Bound states of a network with five attractive vertices and four leads

The wires are AB, BC, CF, DK, EF, HI, JK, JL, JM, LN, MN of length 1; AD, BE, DG, EH, GJ of length 2. Half-infinite leads start at H, K (two of them) and M. A continuous ψ has the energy ∫ψ′² + Σαψ(vertex)², with α = −1 at D; α = −1/2 at C, F, I and K; α = 0 at B, E, H and J; α = 1 at G; α = 2 at A; α = 3 at L, M and N. Count the levels λ = −κ² below the continuum, and bound them.

Bounds on λ and κ are rounded outwards (lower ones down, upper ones up), and for the supersolution κ coth κℓ is rounded down and κ/sinh κℓ up. Percentages and factors come from the printed bounds, and are rounded up.

For given vertex values, named after the vertices, the least energy is approached with ψ linear on the wires and nearly constant on the leads:

7A²/2 + 5B²/2 + 3C²/2 + D² + 2E² + 3F²/2 + 2G² + 3H²/2 + I²/2 + 7J²/2 + 3K²/2 + 5L² + 5M² + 5N² − 2AB − AD − 2BC − BE − 2CF − DG − 2DK − 2EF − EH − GJ − 2HI − 2JK − 2JL − 2JM − 2LN − 2MN
= (1/2)(I − 2H)² − (1/2)(H + E)² + (7/2)(A − 2B/7 − D/7)² + (3/2)(C − 2B/3 − 2F/3)² + (5/2)(E − B/5 − 2F/5)² + (13/30)(F − 2B)² − (2/7)(B + D/2)² + (D − G/2 − K)² + (7/4)(G − 2J/7 − 2K/7)² + (5/14)(K − 16J/5)² − (3/10)(J + 10L/3 + 10M/3)² + (25/3)(L + 2M/5 − 3N/25)² + 7(M − 3N/35)² + (169/35)N².

With three negative squares, there are exactly three negative levels.

Cutting every wire at its midpoint lowers all levels, and forcing ψ = 0 at a vertex's neighbours raises the lowest. Either way, each attractive vertex is left at the centre of a star, whose κ solves one equation.

vertex | cut star | pinned star
C, F | κ[2 tanh(κ/2)] = 1/2, κ ≤ 0.723 | unbound: Σ1/ℓ = 2 ≥ 1/2
D | κ[tanh(κ/2) + 2 tanh(κ)] = 1, κ ≤ 0.67 | unbound: Σ1/ℓ = 2 ≥ 1
I | κ[tanh(κ/2)] = 1/2, κ ≤ 1.044 | unbound: Σ1/ℓ = 1 ≥ 1/2
K | κ[2 + 2 tanh(κ/2)] = 1/2, κ ≤ 0.225 | unbound: Σ1/ℓ = 2 ≥ 1/2

So λ₁ ≥ −1.09. No pinned star binds, though the network does.

For given vertex values, the least energy plus κ²∫ψ² is a quadratic form. Its matrix Q has the diagonal α + κ×(leads) + Σκ coth κℓ and the off-diagonals −κ/sinh κℓ. At κ = 0.41, (κ coth κℓ, κ/sinh κℓ) is (1.055, 0.973) for ℓ = 1; (0.607, 0.449) for ℓ = 2. Rounded down and applied to (9, 29, 52, 7, 42, 57, 2, 57, 100, 2, 4, 1, 1, 1), Q gives

A: 3.662×9 − 0.973×29 − 0.449×7 = 1.598
B: 2.717×29 − 0.973×(9 + 52) − 0.449×42 = 0.582
C: 1.610×52 − 0.973×(29 + 57) = 0.042
D: 1.269×7 − 0.449×(9 + 2) − 0.973×4 = 0.052
E: 2.269×42 − 0.449×(29 + 57) − 0.973×57 = 1.223
F: 1.610×57 − 0.973×(52 + 42) = 0.308
G: 2.214×2 − 0.449×(7 + 2) = 0.387
H: 2.072×57 − 0.449×42 − 0.973×100 = 1.946
I: 0.555×100 − 0.973×57 = 0.039
J: 3.772×2 − 0.449×2 − 0.973×(4 + 1 + 1) = 0.808
K: 2.430×4 − 0.973×(7 + 2) = 0.963
L: 5.110×1 − 0.973×(2 + 1) = 2.191
M: 5.520×1 − 0.973×(2 + 1) = 2.601
N: 5.110×1 − 0.973×(1 + 1) = 3.164

Such a positive vector with no negative row (a supersolution) makes Q positive semidefinite, so λ₁ ≥ −0.1681. In general Q has one negative pivot for each level below −κ². Take the pivots from A to N.

At κ = 0.398 they are 3.65, 2.45, 1.22, 1.19, 2.14, 0.240, 2.03, 1.73, 0.0025, 3.65, 0.859, 4.75, 5.12, 4.69, and at 0.397 the negative one is K's −0.27, so −0.15841 ≤ λ₁ ≤ −0.15760.
At κ = 0.146 they are 3.52, 2.25, 1.07, 0.954, 1.88, −0.184, 1.78, 2.08, 0.029, 3.40, 0.057, 2.69, 0.811, 0.377, and at 0.145 the negative ones are F's −0.19 and M's −1.2, so −0.02132 ≤ λ₂ ≤ −0.02102.
At κ = 0.0323 they are 3.50, 2.22, 1.05, 0.917, 1.84, −0.262, 1.74, 1.81, −0.051, 3.36, 0.057, 2.69, 0.751, 0.045, and at 0.0322 the negative ones are F's −0.26, I's −0.051 and N's −0.26, so −0.0010433 ≤ λ₃ ≤ −0.0010368.

Against those upper bounds, κ² of the deepest cut stars overstates the binding energies by at most a factor of 7.0, a factor of 25 and a factor of 505, and the supersolution, with κ set just above the numerical ground state's, overstates the first by at most 6.7%.

With R the inverse of the zero-energy form's matrix, changing one α by −1/Rᵥᵥ makes that form singular, and a level passes through zero.

vertex | α | Rᵥᵥ | the count becomes
A | 2 | 0 | 3 for every α
B | 0 | −7.213 | 2 for α ≥ about 0.139
C | −1/2 | −27.16 | 2 for α ≥ about −0.463
D | −1 | −14.85 | 2 for α ≥ about −0.933
E | 0 | −6.444 | 2 for α ≥ about 0.155
F | −1/2 | −26.54 | 2 for α ≥ about −0.462
G | 1 | −196/169 | 2 for α ≥ 365/196 ≈ 1.86
H | 0 | −8.444 | 2 for α ≥ about 0.118
I | −1/2 | −31.78 | 2 for α ≥ about −0.469
J | 0 | −230/169 | 2 for α ≥ 169/230 ≈ 0.735
K | −1/2 | −1882/169 | 2 for α ≥ −386/941 ≈ −0.410
L | 3 | 122/845 | 4 for α < −479/122 ≈ −3.93
M | 3 | 122/845 | 4 for α < −479/122 ≈ −3.93
N | 3 | 35/169 | 4 for α < −64/35 ≈ −1.83